Bottom of the lowest band, from local energies, in a hexagonal lattice with plane group p3

A particle in the infinite continuum has H = −∇² + V, where

V = −0.8 C₁ − 0.4 C₂
C₁ = cos x + cos y + cos(x − y)
C₂ = sin(3x − y) − sin(2x − 3y) − sin(x + 2y)

The coordinates are the phases bᵢ·r of the cell's reciprocal basis, so ∇² = ∂x² + ∂x∂y + ∂y², with energies in units of ħ²b₁²/2m. Reciprocal vectors G = (h, j) have integer entries, and |G|² = h² + hj + j². Bound the least energy E₀, which is measured from V's mean.

Bounds are rounded outwards (lower ones down, upper ones up). Percentages come from the printed numbers.

Term by term V ≥ −(0.8×3 + 0.4×3) = −3.6, and subdividing the cell proves V ≥ v = −2.44. To improve on E₀ ≥ −2.44, write H = (∇ + ∇S)†·(∇ + ∇S) + ε, with S real and periodic. Here ε = V + ∇²S − |∇S|² is the local energy of exp(−S). The first term is nonnegative and annihilates exp(−S), so min ε ≤ E₀ ≤ max ε (Barta).

Build S from C₁ and C₂. Each symmetrized wave C below has −∇²C = tC, so its coefficient in ∇Cᵢ·∇Cⱼ is that in CᵢCⱼ times (tᵢ + tⱼ − t)/2.

wave | t | size at most
C₁ | 1 | 3
C₂ | 7 | 3
C₃ = cos(2x − y) + cos(x − 2y) + cos(x + y) | 3 | 3
C₄ = sin(2x − y) − sin(x − 2y) − sin(x + y) | 3 | 3
C₅ = cos 2x + cos 2y + cos(2x − 2y) | 4 | 3
C₆ = sin 2x − sin 2y − sin(2x − 2y) | 4 | 3
C₇ = cos(3x − y) + cos(2x − 3y) + cos(x + 2y) | 7 | 3
C₈ = sin(3x − 2y) − sin(2x + y) − sin(x − 3y) | 7 | 3
C₉ = sin 3x − sin 3y − sin(3x − 3y) | 9 | 3
C₁₀ = sin(4x − 2y) − sin(2x − 4y) − sin(2x + 2y) | 12 | 3
C₁₁ = sin(4x − y) − sin(3x − 4y) − sin(x + 3y) | 13 | 3
C₁₂ = cos(5x − 4y) + cos(4x + y) + cos(x − 5y) | 21 | 3
C₁₃ = cos(6x − 2y) + cos(4x − 6y) + cos(2x + 4y) | 28 | 3

C₁² = 3/2 + C₁ + C₃ + (1/2) C₅, so |∇C₁|² = 3/2 + (1/2) C₁ − (1/2) C₃ − (1/2) C₅
C₁C₂ = (1/2) C₄ + (1/2) C₆ + (1/2) C₈ + (1/2) C₉ + (1/2) C₁₀ + (1/2) C₁₁, so ∇C₁·∇C₂ = (5/4) C₄ + C₆ + (1/4) C₈ − (1/4) C₉ − C₁₀ − (5/4) C₁₁
C₂² = 3/2 − C₇ + C₁₂ − (1/2) C₁₃, so |∇C₂|² = 21/2 − (7/2) C₇ − (7/2) C₁₂ + (7/2) C₁₃

For S = s₁C₁ + s₂C₂, ε has mean −1.5 s₁² − 10.5 s₂², and its terms include C₁ times −0.8 − s₁ − 0.5 s₁² and C₂ times −0.4 − 7 s₂.

The coefficients −0.8 and −2/35 would make ∇²S cancel V. Tuned for a term-by-term estimate, S = −0.11 C₁ − 0.057 C₂ gives
ε = −0.0522645 − 0.69605 C₁ − 0.001 C₂ + 0.00605 C₃ − 0.015675 C₄ + 0.00605 C₅ − 0.01254 C₆ + 0.0113715 C₇ − 0.003135 C₈ + 0.003135 C₉ + 0.01254 C₁₀ + 0.015675 C₁₁ + 0.0113715 C₁₂ − 0.0113715 C₁₃.
The waves add up to at most 2.418 in size, so E₀ ≥ −2.48, which is no better than v.

Tuned for the true minimum, S = −0.41 C₁ − 0.046 C₂ gives
ε = −0.274368 − 0.47405 C₁ − 0.078 C₂ + 0.08405 C₃ − 0.04715 C₄ + 0.08405 C₅ − 0.03772 C₆ + 0.007406 C₇ − 0.00943 C₈ + 0.00943 C₉ + 0.03772 C₁₀ + 0.04715 C₁₁ + 0.007406 C₁₂ − 0.007406 C₁₃.
Subdivision proves −1.26 ≤ ε ≤ 0.8 everywhere.

Since min ε is concave in S, it can be maximized numerically, and then proved by subdivision. The listed waves join S in order of their terms' sizes in the last ε above. The shortfall is measured from the upper end of −1.0258 ≤ E₀ ≤ −1.0257, which Ritz's method and a Schur complement give in 413 fully symmetric functions (the ground state is positive, so it has that symmetry).

waves in S | rounded coefficients of C₁, C₂ | E₀ ≥ | relative shortfall | time
C₁ and C₂ | −0.41, −0.046 | −1.25 | 22% | 43 ms
+ C₃, C₅ | −0.50, −0.046 | −1.23 | 20% | 72 ms
+ C₄, C₆, C₁₁ | −0.60, −0.042 | −1.106 | 7.8% | 0.1 s
+ C₇, C₈, C₉, C₁₀, C₁₂, C₁₃ | −0.65, −0.036 | −1.059 | 3.2% | 0.2 s
+ 13 more from the previous row's ε | −0.68, −0.041 | −1.043 | 1.7% | 0.8 s

The dual of the first row minimizes the energy over densities subject only to the uncertainty relation ⟨−∇²⟩ ≥ (1/4) ⟨C₁⟩²/⟨3/2 + (1/2) C₁ − (1/2) C₃ − (1/2) C₅⟩ and those for other mixtures of C₁ and C₂. These means are uncertified:

mean of | relaxed density | ground state
C₁ | 1.9 | 2.0
C₂ | 0.39 | 0.15
−∇² | 0.47 | 0.62

Second-order perturbation theory gives −0.8²×(3/2)/1 − 0.4²×(3/2)/7 ≈ −0.9943, which is provably too high, by about 3.1% of |E₀|.